Raising a lower bound with T1 and T2 operators, a few at a time: H₄⁻ as a straight chain with spacing 1.85 Å

H₄⁻, as a straight chain with spacing 1.85 Å. We keep all 5 electrons, in 4 atom-centred combinations of ROHF/cc-pVDZ orbitals of the doublet. They are 1 = s(H1), 2 = s(H2), 3 = s(H3), 4 = s(H4).

Let a_p and b_p remove an up and a down electron from orbital p, and E_pq = a_p†a_q + b_p†b_q. Then H = Σ h_pq E_pq + ½ Σ (pq|rs) (E_pq E_rs − δ_qr E_ps) is defined by these rounded integrals, with h_pq = h_qp and (pq|rs) = (qp|rs) = (rs|pq). Any others are set to zero. That can drop small repulsion integrals, apart from their mean field, which we add to h. With that and the rounding, this H is only a model of the active space. Energies are in millihartree.
h11 = −991, h22 = −1174, h33 = −1174, h44 = −991, h12 = −61, h13 = 4, h14 = 4, h23 = −62, h24 = 4, h34 = −61
(11|11) = 560, (11|22) = 270, (11|33) = 147, (11|44) = 97, (22|22) = 619, (22|33) = 287, (22|44) = 147, (33|33) = 619, (33|44) = 270, (44|44) = 560
(12|12) = 5, (23|23) = 7, (34|34) = 5
(11|12) = −2, (11|13) = 9, (11|14) = −5, (11|23) = −7, (11|24) = 4, (11|34) = −4, (22|12) = −9, (22|14) = −3, (22|23) = −13, (22|24) = 13, (22|34) = −10, (33|12) = −10, (33|13) = 13, (33|14) = −3, (33|23) = −13, (33|34) = −9, (44|12) = −4, (44|13) = 4, (44|14) = −5, (44|23) = −7, (44|24) = 9, (44|34) = −2
(13|23) = −2, (23|24) = −2

E₀ is the lowest energy of this finite-basis H for 5 electrons with total spin 1/2. ⟨H⟩ is linear in the moments γ_pq = ⟨E_pq⟩ and Γ(pq|rs) = ⟨E_pq E_rs⟩ − δ_qr γ_ps, the spin-free one- and two-electron reduced density matrices (RDMs). As H is real, we can take the state to be real, with γ_pq = γ_qp and Γ(pq|rs) = Γ(rs|pq) = Γ(qp|sr). Minimizing ⟨H⟩ over all values of the moments that meet a chosen set of necessary conditions is a semidefinite program, and gives a lower bound (the variational 2-RDM method, or bootstrap).

Our operators are the excitations E_pq, the triplet excitations M_pq = √6 b_p†a_q, the singlet pairs S_pq = b_q a_p + b_p a_q, the triplet pairs T_pq = √6 a_q a_p, the hole pairs S† and T†, and c_p = √2 a_p and c†. The square roots only clear fractions. Averaging a state over all directions of its spin leaves γ and Γ unchanged, so we always do so, for trial states too. Then γ and Γ determine the averages of our operators' products, through ⟨a_p†a_q⟩ = γ_pq/2, ⟨a_p†b_r†b_s a_q⟩ = [2Γ(pq|rs) + Γ(ps|rq)]/6 and ⟨a_p†a_r†a_s a_q⟩ = [Γ(pq|rs) − Γ(ps|rq)]/6, and the same with a and b exchanged.

The N-representability conditions that we impose are:
- Sum rules, two for the number of electrons and one for the total spin: Σ γ_pp = 5, Σ_r Γ(pq|rr) = 4γ_pq and Σ Γ(pq|qp) = −4.
- The square O†O has ⟨O†O⟩ ≥ 0 for every real combination O of the operators in a chosen basis, so that their moment matrix ⟨A†B⟩ is positive semidefinite. It has a block for each type of operator, and the constant 1 counts as type E. Complete blocks give the P (S, T), Q (S†, T†) and G (E, M) conditions.

For a cubic operator O, the three-body terms cancel in the anticommutator {O†, O} = O†O + OO†, which we take as its square. So ⟨{O†, O}⟩ ≥ 0 is one more condition on the same moments (Erdahl). Cubic operators in the basis get blocks of their own, with entries ⟨{A†, B}⟩. The blocks Ec and Ma hold the products E_pq c_r (spin 1/2) and M_pq a_r (spin 3/2), and if complete they give the T2 condition. Sc and Ta hold S_pq c_r (spin 1/2) and T_pq a_r (spin 3/2), and give T1. Not all are independent, as S_pq c_r + S_qr c_p + S_rp c_q = 0. As in the T2′ condition, block Ec can also take linear operators L′ and L″, through ⟨(O + L′)†(O + L′) + (O + L″)(O + L″)†⟩ ≥ 0.

This H is small enough to diagonalize, so we do that first. To make a trial state, we take the main kets of the exact lowest state, and optimize and round their amplitudes. This trial state, which we don't normalize, gives an upper bound. In its kets, pq creates the singlet pair a_p†b_q† + a_q†b_p†, pp creates a_p†b_p†, and a lone p creates a_p†.
ψ = 50|12 33 4⟩ + 36|11 33 4⟩ + 36|22 44 1⟩ + 33|22 34 1⟩ + 26|11 23 4⟩ + 26|23 44 1⟩ − 25|11 34 2⟩ − 25|12 44 3⟩ − 23|11 44 2⟩ − 23|11 44 3⟩ − 17|13 22 4⟩ + 17|14 33 2⟩ − 13|11 33 2⟩ + 13|22 33 1⟩ + 13|22 33 4⟩ − 13|22 44 3⟩ + 11|11 22 4⟩ + 11|33 44 1⟩ + 3|11 22 3⟩ + 3|33 44 2⟩
Its energy is U ≈ −3268.989, and its correlation energy, counted from the determinant of its most occupied natural orbitals, is 57. The orbitals hold 1.31, 1.19, 1.19 and 1.31 electrons. By the gap we mean U minus the lower bound, and by a gain or loss a rise or fall of the lower bound. We also use E₀ to judge our progress and decide when to stop.

We start with every linear and quadratic operator in the basis. The bound is then −3277.83.

At each step we look for single operators or small groups that would rule out the current minimizer, and shortlist them, mainly by cheap estimates that use ψ. We try each candidate by solving again, and keep the one that raises the bound most per operator. Those that we show or work through are picked afterwards: the winner, and a sample that favours large gains and violations. Choices are made before rounding, and ties or very near ties are broken arbitrarily. Gains, losses and computed bounds follow from the rounded gaps, so a very small gain or loss shows as zero. Moments, matrix entries, weights and other diagnostics are each rounded from unrounded values, so they can disagree in the last digits, or show as zero when small. Numbers are computed in floating point unless they are called proved. Proved bounds are rounded outwards, and the windows between them come from the printed numbers, as do percentages. By the minimizer we mean the optimal moments, taken near their analytic centre if they aren't unique.

The dual solution is a certificate: it writes ⟨H⟩ as the bound plus nonnegative terms, such as weighted squares. A term's slack is its value in ψ, so the slacks add up to the gap and show where the bound, or ψ, falls short. In a tight certificate, an operator's square can therefore have a large weight only if the operator nearly annihilates ψ. A certificate's split into squares isn't unique, so squares that we quote in different places can come from different splits.

Step 1. The gap is 8.84. We try 10 candidates, and show 7.
Slack in each block or other part of the certificate, leaving out any that rounds to zero: E 5.5, M 1.1, S 1.5, S† 0.7.
Terms with most slack, taking at most one from each block: the square of E33 + 0.98 E44 + 0.35 E23 − 2.46 + … with weight 93 has 4.1; the square of S22 + S33 − 0.92 S12 − 0.92 S34 + … with weight 7.8 has 1.5.
The off-diagonal moments that lower the minimizer's energy most, relative to ψ, are Γ(11|14) = −0.099 (−0.132 in ψ; coefficient −10 in ⟨H⟩, counting every term with this moment), Γ(14|44) = −0.099 (−0.132 in ψ; coefficient −10 in ⟨H⟩), Γ(12|22) = 0.357 (0.342 in ψ; coefficient −18 in ⟨H⟩) and Γ(33|34) = 0.357 (0.342 in ψ; coefficient −18 in ⟨H⟩).
Gains from some candidates: S11c2, S14c2, S22c1, S34c2 and S44c2 → 1.51; S11c2 and S22c1 → 0.51; S11c2, S22c1, S34c2 and S44c2 → 1.05; S13c4, S14c3, S33c2, S33c4 and S44c3 → 1.52; S13c4, S14c3, S33c4 and S44c3 → 1.12; S33c2, S33c4 and S44c3 → 0.82; S33c4 and S44c3 → 0.51.
A larger group can help where its members can't. So when progress is slow, we may also add many of a block's operators at once, and repeatedly drop those that the certificate needs least. Of the groups along the way that are small enough for one step (never over 14) and keep over 15% of the gain that the pruning starts with, we take the one that gains most per operator. Blocks that are hardly violated or lack fewer than four operators are left out. A dash means that the operators added gain too little to be worth pruning, or that pruning left no such group. In block Ec the pruning starts from only 64 of the missing operators.
block | lowest eigenvalue if complete | missing operators | gain from all | group left by pruning | its gain | per operator
Ec | −0.14 | 72 | 7.53 | – | – | –
Ma | −0.085 | 24 | 2.11 | M11a3, M11a4, M12a3, M21a2, M23a4, M31a3, M41a2, M41a4, M42a3 | 0.90 | 0.10
Sc | −0.16 | 24 | 6.68 | S11c2, S13c2, S22c1, S22c3, S33c4, S44c3 | 2.42 | 0.40
We keep S11c2, S13c2, S22c1, S22c3, S33c4 and S44c3.

If a square averages to −v at the minimizer, forcing it up to zero should raise the bound by about kv²/2, where k is its stiffness. A new operator often gains more than that, since it allows other squares too. One extra solve gives the stiffness of every square: 1/k = gᵀ(∇²Φ)⁻¹g, where g is the gradient of that average with respect to the independent moments, and Φ = −μ Σ log det is the interior-point solver's barrier, summed over the blocks and scalar inequalities, at the central path's point with μ = gap/200.

Step 2. The gap is 6.42. We try 24 candidates, and show 8.
Slack by part: E 3.2, M 0.7, S 0.5, S† 1.0, Sc 1.0.
Terms with most slack: the square of E44 + 0.97 E33 − 0.48 E32 − 2.37 + … with weight 42 has 1.9; the square of S11c2 + 0.99 S22c1 − 0.8 S33c4 − 0.77 S44c3 + … with weight 10 has 1.0; the square of S13† + 0.72 S24† + 0.66 S12† + 0.39 S34† + … with weight 12 has 0.5.
The minimizer has γ34 = 0.558 (0.578 in ψ; coefficient −122 in ⟨H⟩) and Γ(33|33) = 0.545 (0.577 in ψ). For A = S44c3, B = S33c4, C = S22c3 and D = S34c2,
⟨{A†, A}⟩ = 8 − 4γ33 − 8γ44 + 4Γ(33|44) + 4Γ(44|44) = 0.9713
⟨{A†, B}⟩ = 4γ34 − 4Γ(33|34) − 4Γ(34|44) = −0.9613, ⟨{B†, B}⟩ = 8 − 8γ33 − 4γ44 + 4Γ(33|33) + 4Γ(33|44) = 1.0133
⟨{A†, C}⟩ = 4Γ(24|24) = −0.0009, ⟨{B†, C}⟩ = −4Γ(23|24) = 0.142, ⟨{C†, C}⟩ = 8 − 8γ22 − 4γ33 + 4Γ(22|22) + 4Γ(22|33) = 0.894
⟨{A†, D}⟩ = 2γ24 + 2Γ(23|34) − 2Γ(24|44) = 0.929, ⟨{B†, D}⟩ = 2γ23 − 2Γ(23|33) + 2Γ(24|43) = −0.839, ⟨{C†, D}⟩ = 2γ24 − 2Γ(22|24) − 2Γ(23|34) − 2Γ(24|33) = −0.520, ⟨{D†, D}⟩ = 4 − 2γ22 − 2γ33 − 2γ44 + Γ(22|33) + Γ(22|44) + 2Γ(33|44) + 2Γ(34|43) = 1.672
So O = A + 0.8B − 0.3C − 0.25D has ⟨{O†, O}⟩ = −0.0078, against 0.088 in ψ.
Adding S34c2 would give the enlarged matrix the lowest eigenvalue −0.014, whose eigenvector's square has stiffness 890, which suggests a gain of 0.09. It gains 0.15.
Other candidates:
add | lowest eigenvector of the enlarged matrix | eigenvalue −v | eigenvector's square in ψ | k | kv²/2 | gain
S22c4 | 0.7 S33c4 + 0.7 S44c3 − 0.2 S22c4 − 0.1 S11c2 + … | −0.025 | 0.034 | 960 | 0.30 | 0.25
S23c4 | 0.6 S11c2 + 0.5 S22c1 − 0.5 S33c4 + 0.2 S23c4 + … | −0.012 | 0.033 | 1300 | 0.09 | 0.20
S23c4, S24c3, S33c2 | 0.6 S33c4 + 0.5 S44c3 + 0.4 S22c3 + 0.3 S33c2 + … | −0.081 | 0.017 | 370 | 1.2 | 1.48
S23c4, S33c2, S34c1 | 0.6 S22c3 + 0.5 S33c2 + 0.5 S33c4 − 0.3 S23c4 + … | −0.080 | 0.028 | 390 | 1.2 | 1.17
S24c3 | 0.7 S44c3 + 0.6 S33c4 + 0.3 S24c3 − 0.3 S11c2 + … | −0.049 | 0.018 | 720 | 0.86 | 1.21
S24c3, S33c2 | 0.6 S44c3 + 0.6 S33c4 + 0.3 S24c3 + 0.3 S33c2 + … | −0.074 | 0.014 | 370 | 1.0 | 1.27
S44c1 | 0.5 S11c2 + 0.5 S22c1 − 0.4 S33c4 + 0.05 S44c1 + … | −0.0035 | 0.027 | 9800 | 0.06 | 0.09
We keep S24c3, which takes three electrons from s(H2), s(H3) and s(H4).

Step 3. The gap is 5.21. We try 22 candidates, and show 8.
add | eigenvector | −v | in ψ | k | kv²/2 | gain
S11c3, S12c3, S33c2 | 0.7 S33c2 + 0.5 S22c3 + 0.3 S12c3 + 0.3 S24c3 + … | −0.070 | 0.037 | 230 | 0.56 | 0.81
S12c3 | 0.6 S44c3 + 0.5 S33c4 − 0.4 S22c1 − 0.09 S12c3 + … | −0.0046 | 0.012 | 2400 | 0.03 | 0.07
S14c3 | 0.5 S44c3 − 0.5 S11c2 + 0.5 S33c4 − 0.1 S14c3 + … | −0.0042 | 0.014 | 2200 | 0.02 | 0.06
S23c1 | 0.6 S44c3 + 0.5 S33c4 − 0.4 S22c1 + 0.1 S23c1 + … | −0.0047 | 0.012 | 2200 | 0.02 | 0.07
S23c1, S24c1, S33c2 | 0.7 S33c2 + 0.5 S22c3 − 0.3 S23c1 + 0.2 S24c3 + … | −0.069 | 0.031 | 220 | 0.52 | 0.65
S23c1, S33c2 | 0.7 S33c2 + 0.5 S22c3 + 0.4 S33c4 − 0.3 S23c1 + … | −0.037 | 0.051 | 310 | 0.21 | 0.27
S33c2 | 0.6 S33c4 + 0.6 S44c3 + 0.4 S33c2 + 0.3 S22c3 + … | −0.020 | 0.025 | 280 | 0.06 | 0.06
S33c2, S34c2 | 0.5 S22c3 + 0.5 S33c4 + 0.4 S33c2 + 0.4 S24c3 + … | −0.038 | 0.038 | 350 | 0.25 | 0.27
We keep S11c3, S12c3 and S33c2.

Step 4. The gap is 4.40. We try 18 candidates, and show 7.
Terms with most slack: the square of E33 + 0.82 E44 − 0.71 E32 − 1.87 + … with weight 25 has 1.2; the square of S34† + S24† + 0.79 S13† + 0.62 S12† + … with weight 13 has 0.6; the square of S22c1 + 0.83 S11c2 − 0.66 S44c3 + 0.65 S33c2 + … with weight 10 has 0.6.
Off the diagonal, the energy is lowered most by Γ(11|24) = −0.254 (−0.226 in ψ; coefficient 8 in ⟨H⟩), Γ(14|44) = −0.112 (−0.132 in ψ; coefficient −10 in ⟨H⟩), Γ(11|14) = −0.113 (−0.132 in ψ; coefficient −10 in ⟨H⟩) and Γ(24|44) = −0.162 (−0.152 in ψ; coefficient 18 in ⟨H⟩).
add | eigenvector | −v | in ψ | k | kv²/2 | gain
S12c4 | 0.6 S33c2 + 0.5 S22c3 + 0.4 S12c3 − 0.1 S12c4 + … | −0.0093 | 0.026 | 2000 | 0.09 | 0.11
S13c4, S23c4 | 0.5 S12c3 + 0.5 S23c4 − 0.4 S33c4 − 0.4 S22c3 + … | −0.041 | 0.032 | 420 | 0.35 | 0.38
S13c4, S34c2, S44c2 | 0.5 S34c2 − 0.5 S12c3 + 0.4 S22c3 + 0.3 S11c3 + … | −0.055 | 0.035 | 350 | 0.53 | 0.62
S22c4 | 0.6 S12c3 − 0.4 S22c4 − 0.4 S11c3 + 0.4 S22c3 + … | −0.025 | 0.064 | 540 | 0.17 | 0.23
S23c4 | 0.6 S33c4 + 0.4 S44c3 − 0.4 S23c4 + 0.3 S22c3 + … | −0.013 | 0.030 | 390 | 0.03 | 0.03
S33c1, S34c2, S44c2 | 0.6 S34c2 − 0.4 S44c2 − 0.3 S12c3 + 0.3 S33c4 + … | −0.063 | 0.039 | 360 | 0.71 | 0.75
S44c2 | 0.5 S11c2 + 0.5 S22c1 + 0.5 S13c2 − 0.2 S44c2 + … | −0.0030 | 0.0089 | 1500 | 0.01 | 0.01
We keep S33c1, S34c2 and S44c2. The new certificate has S34c2 in the square of S34c2 + 0.62 S33c4 + 0.62 S22c3 − 0.53 S12c3 + …, with weight 8.1.

Step 5. The gap is 3.65. We try 11 candidates, and show 6.
add | eigenvector | −v | in ψ | k | kv²/2 | gain
S11c4 | 0.6 S33c2 + 0.6 S12c3 − 0.3 S34c2 − 0.09 S11c4 + … | −0.0051 | 0.028 | 3400 | 0.04 | 0.06
S12c4 | 0.6 S33c2 + 0.5 S12c3 + 0.3 S22c1 − 0.2 S12c4 + … | −0.023 | 0.037 | 640 | 0.17 | 0.26
S13c4, S14c3, S24c1 | 0.5 S12c3 + 0.4 S22c1 + 0.3 S24c1 − 0.3 S13c4 + … | −0.050 | 0.030 | 500 | 0.63 | 0.70
S13c4, S24c1 | 0.5 S12c3 + 0.4 S22c1 − 0.3 S34c2 − 0.3 S13c4 + … | −0.045 | 0.027 | 590 | 0.60 | 0.63
S22c4 | 0.5 S12c3 + 0.4 S22c1 − 0.4 S22c4 − 0.3 S24c3 + … | −0.030 | 0.050 | 420 | 0.19 | 0.24
S24c1 | 0.5 S33c2 + 0.5 S12c3 + 0.4 S22c1 + 0.2 S24c1 + … | −0.016 | 0.028 | 1300 | 0.17 | 0.20
We keep S13c4 and S24c1.

Step 6. The gap is 3.02. We try 7 candidates, and show 6.
Terms with most slack: the square of S22c1 + 0.83 S22c3 + 0.8 S11c2 + 0.76 S33c2 + … with weight 7.4 has 0.7; the square of E33 − 0.53 E32 + 0.4 E23 − 1.32 + … with weight 31 has 0.6.
Off the diagonal, the energy is lowered most by Γ(14|44) = −0.105 (−0.132 in ψ; coefficient −10 in ⟨H⟩), Γ(11|14) = −0.107 (−0.132 in ψ; coefficient −10 in ⟨H⟩) and Γ(14|22) = −0.074 (−0.099 in ψ; coefficient −6 in ⟨H⟩).
add | eigenvector | −v | in ψ | k | kv²/2 | gain
S11c4 | 0.5 S22c1 + 0.4 S12c3 + 0.3 S24c1 + 0.09 S11c4 + … | −0.00086 | 0.016 | 4100 | <0.01 | 0.01
S12c4 | 0.4 S33c2 + 0.4 S22c3 − 0.4 S24c1 − 0.3 S12c4 + … | −0.016 | 0.025 | 530 | 0.07 | 0.12
S14c2 | 0.4 S33c2 + 0.4 S22c3 + 0.4 S14c2 + 0.3 S34c2 + … | −0.019 | 0.030 | 320 | 0.06 | 0.12
S14c3 | 0.5 S22c3 + 0.4 S33c2 + 0.4 S14c3 + 0.3 S12c3 + … | −0.016 | 0.034 | 300 | 0.04 | 0.07
S22c4 | 0.4 S24c3 − 0.4 S33c4 + 0.4 S22c4 − 0.3 S22c1 + … | −0.023 | 0.049 | 520 | 0.14 | 0.20
S44c1 | 0.5 S11c2 + 0.5 S22c1 − 0.3 S13c4 − 0.1 S44c1 + … | −0.0027 | 0.020 | 1300 | <0.01 | 0.03
We keep S22c4, which takes three electrons from s(H2) and s(H4).

Step 7. The gap is 2.822. We try 6 candidates, and show 5.
Slack by part: E 1.02, M 0.16, S† 0.11, T† 0.01, Sc 1.52.
Gains from some candidates: S12c4 → 0.094; S14c2 → 0.094; S14c3 → 0.094; S34c1 → 0.094; S44c1 → 0.019.
We again add many operators at once and prune them. In block Ec the pruning starts from only 64 of the missing operators.
block | lowest eigenvalue if complete | missing operators | gain from all | group left by pruning | its gain | per operator
Ec | −0.042 | 72 | 2.439 | – | – | –
Ma | −0.011 | 24 | 0.090 | – | – | –
Sc | −0.026 | 8 | 0.659 | S11c4, S14c2, S34c1, S44c1 | 0.659 | 0.165
We keep S11c4, S14c2, S34c1 and S44c1.

With 20 operators added, the bound is −3271.152 and the gap is 2.163. We stop here, because we find no single operator or small group that rules out the minimizer. Adding many operators at once and pruning them gives no useful small group either.

To judge what completing one block would gain, we can add up kv²/2 over the negative eigenvectors that it would have at the last minimizer:
block | lowest eigenvalue | Σ kv²/2 | gain
Ec | −0.031 | 6.7 | 1.868
Ma | 0.0020 | 0 | 0.000
Sc | 0 | 0 | 0.000
Ta | 0.049 | 0 | 0.000
Completing every cubic block would leave a gap of 0.295.

To see which of the first 6 choices still matter, we take each out of the final basis in turn:
operators | gain when added | loss if removed now
S11c2, S13c2, S22c1, S22c3, S33c4, S44c3 | 2.42 | 6.22
S24c3 | 1.21 | 0.452
S11c3, S12c3, S33c2 | 0.81 | 2.29
S33c1, S34c2, S44c2 | 0.75 | 1.30
S13c4, S24c1 | 0.63 | 0.801
S22c4 | 0.20 | 0.257

The sum-of-squares certificate for the conditions that we chose, rounded to rational numbers and verified in exact arithmetic, proves E₀ ≥ −3271.152. These are some of its main squares:
weight | operator | slack
54 | S22† + 0.53 S23† + 0.4 S12† + 0.28 S33† + … | 0.03
18 | S22c1 + 0.79 S11c2 − 0.47 S44c3 − 0.46 S33c4 + … | 0.32
14 | S33c4 + 0.73 S44c3 + 0.6 S22c3 + 0.44 S33c2 + … | 0.57
6.7 | S13c4 − 0.7 S12c3 + 0.58 S34c2 + 0.57 S34c1 + … | 0.37
5.1 | S22c3 + 0.92 S33c2 + 0.7 S13c2 + 0.47 S22c4 + … | 0.26
1.2 | S24c3 + 0.94 S13c2 + 0.64 S33c1 + 0.63 S22c4 + … | 0.14
The operator S22† + 1.1 S12† puts an electron into the bonding combination of s(H2) and s(H1), φ2 + 1.1φ1 (where φ_p is orbital p), which already holds 1.83 electrons. So its square averages to only 0.11 in ψ, against 0.39 for S22† alone.
To see why S11c2 and S22c1 go together, note that S11c2|11 34 2⟩ = S22c1|22 34 1⟩. These kets have amplitudes −25 and 33 in ψ, so they cancel in S11c2 + 0.76 S22c1. Its square averages to 0.18 in ψ, against 1.0 for S11c2 alone.
Note that S13c2|13 22 4⟩ = S33c1|12 33 4⟩ and S13c2|22 34 1⟩ = −0.5 S33c1|12 33 4⟩. In ψ, |13 22 4⟩, |22 34 1⟩ and |12 33 4⟩ have amplitudes −17, 33 and 50, so they cancel in S13c2 + 0.67 S33c1. Its square averages to 0.50 in ψ, against 0.87 for S13c2 alone.

With the trial state, we have proved −3271.152 ≤ E₀ ≤ −3268.988, a window of 2.164, or 3.8% of ψ's correlation energy. Our earlier diagonalization gave E₀ ≈ −3269.041, so the lower bound is off by 2.111 and the upper by 0.053.